Temple and Lehmann bounds for a three-quarter-power potential for bottomonium in the s wave

In the continuum in three dimensions, H = −0.2∇² + V(r), in GeV and GeV⁻¹, for two quarks of mass 5, with V(r) = −0.6/r^(3/4) + 0.3r^(3/4). Bound the lowest level E with ℓ = 0, using N-term polynomials in r times r e^(−1.5r) or in r² times r e^(−0.6r²) as reduced radial functions. Errors are relative to the kinetic energy.

Bounds are rounded outwards (lower ones down, upper ones up), and Temple's parameter ρ is rounded down. Errors and the gap come from the printed numbers.

Temple's bound, E ≥ ⟨H⟩ − σ²/(ρ − ⟨H⟩) with σ² = ⟨H²⟩ − ⟨H⟩², follows from (H − E)(H − ρ) ≥ 0. It needs a ρ above ⟨H⟩ and no higher than the rest of this sector's spectrum. Interval arithmetic shows V ≥ 0.6324 − 1.004/r. That Coulomb potential, a constant plus 0.2[−b/r] with b = 5.02, adds 0.2[−b²/(2n + 2)²] to that constant for n nodes. It therefore has its second level at 0.6324 + 0.2[−(5.02/4)²] ≈ 0.3174, so take ρ = 0.31. For reference, node counting gives −0.04916963 < E < −0.04916962, with a kinetic energy near 0.385. The tables give the N-term Ritz upper bound, that state's variance and Temple bound, and Lehmann's lower bound. Brackets give errors from the middle of the node count's interval.

For u = r e^(−1.5r), Hu/u = 0.6/r − 0.6/r^(3/4) − 0.45 + 0.3r^(3/4). ⟨1/r⟩ = 3/2 = 1.5, ⟨1/r^(3/4)⟩ ≈ 1.2913443 and ⟨r^(3/4)⟩ ≈ 0.97016335, so ⟨H⟩ ≈ −0.0337576. The square is 0.36/r² − 0.72/r^(7/4) + 0.36/r^(3/2) − 0.54/r + 0.54/r^(3/4) + 0.36/r^(1/4) − 0.1575 − 0.27r^(3/4) + 0.09r^(3/2), so ⟨H²⟩ ≈ 1.62000 − 2.23144 + 0.82889 − 0.81000 + 0.69733 + 0.38101 − 0.15750 − 0.26194 + 0.10073 ≈ 0.16708 and σ² ≈ 0.16594. Temple subtracts 0.16594/0.34376 ≈ 0.4827.
With u normalized and ru added, the matrices of 1, H and H² are S ≈ [[1, 1], [1, 1.33333]], H ≈ [[−0.0337576, −0.0672937], [−0.0672937, 0.146504]] and G ≈ [[0.167077, −0.19034], [−0.19034, 0.326038]]. From the unrounded entries, Ritz's equation is λ² − 0.708244λ − 0.0284222 ≈ 0. Lehmann's bound, the best Temple bound in the span, is the root below ρ of det(G − ρH − λ(H − ρS)), here λ² − 5.36733λ − 0.416759 ≈ 0.
N | Ritz | its σ² | its Temple bound | Lehmann
1 | −0.033 (4.2%) | 0.166 | −0.517 (122%) | −0.517 (122%)
2 | −0.038 (2.9%) | 0.0875 | −0.290 (63%) | −0.077 (7.2%)
3 | −0.04833 (0.22%) | 0.00903 | −0.074 (6.4%) | −0.0553 (1.6%)
4 | −0.0491611 (0.0022%) | 0.00124 | −0.0527 (0.92%) | −0.0516 (0.63%)
6 | −0.0491652 (0.0011%) | 0.00150 | −0.0534 (1.1%) | −0.0512 (0.53%)
8 | −0.0491665 (0.00081%) | 0.00123 | −0.0526 (0.89%) | −0.0506 (0.37%)
At N = 8 (0.1 s), the Ritz state's innermost 1% of probability carries 99% of σ², and its outermost 1% carries under 1%. The node count's ρ = 0.503 would take Lehmann's bound to −0.04977 (0.16%).

For u = r e^(−0.6r²), Hu/u = −0.6/r^(3/4) + 0.72 + 0.3r^(3/4) − 0.288r². ⟨1/r^(3/4)⟩ ≈ 1.1378376, ⟨r^(3/4)⟩ ≈ 1.0047502 and ⟨r²⟩ = 5/4 = 1.25, so ⟨H⟩ ≈ −0.0212775. The square is 0.36/r^(3/2) − 0.864/r^(3/4) + 0.1584 + 0.432r^(3/4) + 0.3456r^(5/4) + 0.09r^(3/2) − 0.41472r² − 0.1728r^(11/4) + 0.082944r⁴, so ⟨H²⟩ ≈ 0.570726 − 0.983092 + 0.158400 + 0.434052 + 0.368659 + 0.100356 − 0.518400 − 0.271283 + 0.216000 ≈ 0.07542 and σ² ≈ 0.07497. Temple subtracts 0.07497/0.3313 ≈ 0.2263.
Adding r²u gives S ≈ [[1, 1.25], [1.25, 2.60417]], H ≈ [[−0.0212775, −0.019057], [−0.019057, 0.682489]] and G ≈ [[0.0754186, 0.0595534], [0.0595534, 0.64501]]. From the unrounded entries, Ritz's equation is λ² − 0.647732λ − 0.0142894 ≈ 0. Lehmann's is λ² − 0.811631λ − 0.252236 ≈ 0.
N | Ritz | its σ² | its Temple bound | Lehmann
1 | −0.021 (7.3%) | 0.0750 | −0.248 (52%) | −0.248 (52%)
2 | −0.021 (7.3%) | 0.0757 | −0.250 (52%) | −0.240 (50%)
3 | −0.0397 (2.5%) | 0.05572 | −0.200 (39%) | −0.167 (31%)
4 | −0.0412 (2.1%) | 0.0536 | −0.194 (38%) | −0.167 (31%)
6 | −0.04519 (1.0%) | 0.04364 | −0.169 (31%) | −0.144 (25%)
8 | −0.0467 (0.64%) | 0.0373 | −0.152 (27%) | −0.132 (22%)
At N = 8 (0.2 s), the Ritz state's innermost 1% of probability carries 73% of σ², and its outermost 1% carries 2%.

With ρ = 0.31, the tables give at best −0.0506 ≤ E ≤ −0.0491665, a gap of 0.37%.